The best shape of cluster for the Kondo lattice model on the ladder with decorated rungs at n = 1

Spin-½ electrons move on an infinite one-dimensional lattice with sites A, B and C in each cell. Each site i also has a localized spin ½, labelled i′. Each cell's bonds, with the far end's cell offset in brackets, are of two types:
  α (legs): A–A(1), C–C(1)
  β (rungs): A–B, B–C
Coordination numbers are 3 for A and C, and 2 for B.

  H = −Σ_bonds t T_ij + Σ_sites J_K S_i·S_i′,

with T_ij = Σ_σ (c†_iσ c_jσ + h.c.) and S_i the spin at i. Here t = 1 and J_K = 6. There is n = 1 electron per site, and e is the ground-state energy per site.

Which of these clusters of five sites gives the highest lower bound on e? Sites are named by position, so B1 is site B of cell 1.
  (a) A0 B0 A1 A2 A3
  (b) A0 A1 B1 C1 A2
  (c) A0 B0 C0 A1 B1
  (d) A0 B0 C0 A1 C1

Bounds are rounded outwards (lower ones down, upper ones up). Gaps come from the printed numbers.

Averaging a ground state over the lattice's symmetries keeps its energy and gives equivalent terms equal means. The equivalent sites are A ~ C. So if a cluster operator h has the same total coefficient, for each type of term, as one cell of H, then 3e = ⟨h⟩, which is at least the lowest level λ of h over all sectors of particle number and Sᶻ. Particle–hole symmetry makes a chemical potential unnecessary. A cluster's means refer to the lowest state of h, or to a mixture if there are several. A cell has two α bonds and two β bonds, so with the sites numbered as listed, equal weights are:
cluster | bonds | shape | weight of a bond (α, β) | of a site (A, B)
(a) | α 13 34 45, β 12 | path | 2/3, 2 | 1/2, 1
(b) | α 12 25, β 23 34 | tree | 1, 1 | 1/2, 1
(c) | α 14, β 12 23 45 | path | 2, 2/3 | 2/3, 1/2
(d) | α 14 35, β 12 23 | path | 1, 1 | 1/2, 1

Upper bounds come from trial states. Uncorrelated sites, filled at random so as to minimize just the on-site terms, have energy −4.5. A Fermi sea among frozen local spins (hardly any net spin) gives e ≤ −2.16490. Matrix-product states of bond dimension 16, 40 and 100 give e ≤ −4.63498, −4.64882 and −4.64959. A gap is the distance from a lower bound to −4.64959, relative to the energy −4.5 + 4.64959 = 0.14959 gained over the uncorrelated sites.

N lists the particle numbers in one optimal mixture, with uncertified probabilities.
cluster | equal weights | optimized weights | gap | N | seconds
(a) | −4.81579 | −4.74516 | 64% | 5 | 3
(b) | −4.75505 | −4.65110 | 1.0% | 5 | 1
(c) | −4.83161 | −4.73118 | 55% | 5 | 3
(d) | −4.75649 | −4.73203 | 55% | 5 | 1

Cluster (b) is best either way. Reweighting helps (b) most, by 0.10395.

The weights of (a) round to
  h = −1.46 T_13 − 0.41 T_34 − 0.13 T_45 − 2 T_12 + 8.97 S_1·S_1′ + 2.01 S_3·S_3′ + 1.02 S_4·S_4′ + 6 S_2·S_2′.
With 0, 1, 2, … electrons the lowest levels are about 0.00, −7.67, −11.91, −13.49, −14.234, −14.235, −14.234, −13.49, −11.91, −7.67, 0.00. The proved minimum gives e ≥ −14.23550/3 ≥ −4.74517. A separate certificate, not shown, has less rounded coefficients, and its own minimum over all particle numbers gives −4.74516.

The weights of (c) round to
  h = −2 T_14 − 0.89 T_12 − 0.49 T_23 − 0.62 T_45 + 4.53 S_1·S_1′ + 7.47 S_4·S_4′ + 6 S_2·S_2′.
The levels are about 0.00, −6.44, −11.16, −14.190, −14.192, −14.194, −14.192, −14.190, −11.16, −6.44, 0.00. The proved minimum gives e ≥ −14.19354/3 = −4.73118.

For (b), h is the sum over rows of the coefficient times the average of the operators.
operators | equal share | mean at equal shares (uncertified) | optimized coefficient, rounded
T_ij on β bonds, total −2:
  T_23 | 1/2 | 0.30 | −1.5
  T_34 | 1/2 | 0.31 | −0.5
S_i·S_i′ on A and C, total 12:
  S_1·S_1′, S_5·S_5′ | 1/2 | −0.71 | 0.03
  S_2·S_2′ | 1/4 | −0.65 | 11.97
  S_4·S_4′ | 1/4 | −0.73 | 0
The terms that leave no choice add −2(T_12 + T_25)/2 + 6 S_3·S_3′.
The levels are about 0.00, −9.46, −13.920, −13.941, −13.952, −13.953, −13.952, −13.941, −13.920, −9.46, 0.00. The proved minimum gives e ≥ −13.95328/3 ≥ −4.65110. Equal weights let ⟨S_2·S_2′⟩ exceed ⟨S_4·S_4′⟩ by 0.08, and the optimum brings both to about −0.72.

Two shapes can share H, each adding its own λ. Pairing (b) with (c) gains nothing at this precision. No other pair was tried.

Result: −4.65110 ≤ e ≤ −4.64959, a gap of 1.0%. The lower bound comes from cluster (b), as worked above.

With J_K set to zero, the optimized bounds become (a) −1.87290, (b) −1.60948, (c) −1.82137 and (d) −1.82137, so the lead is unchanged.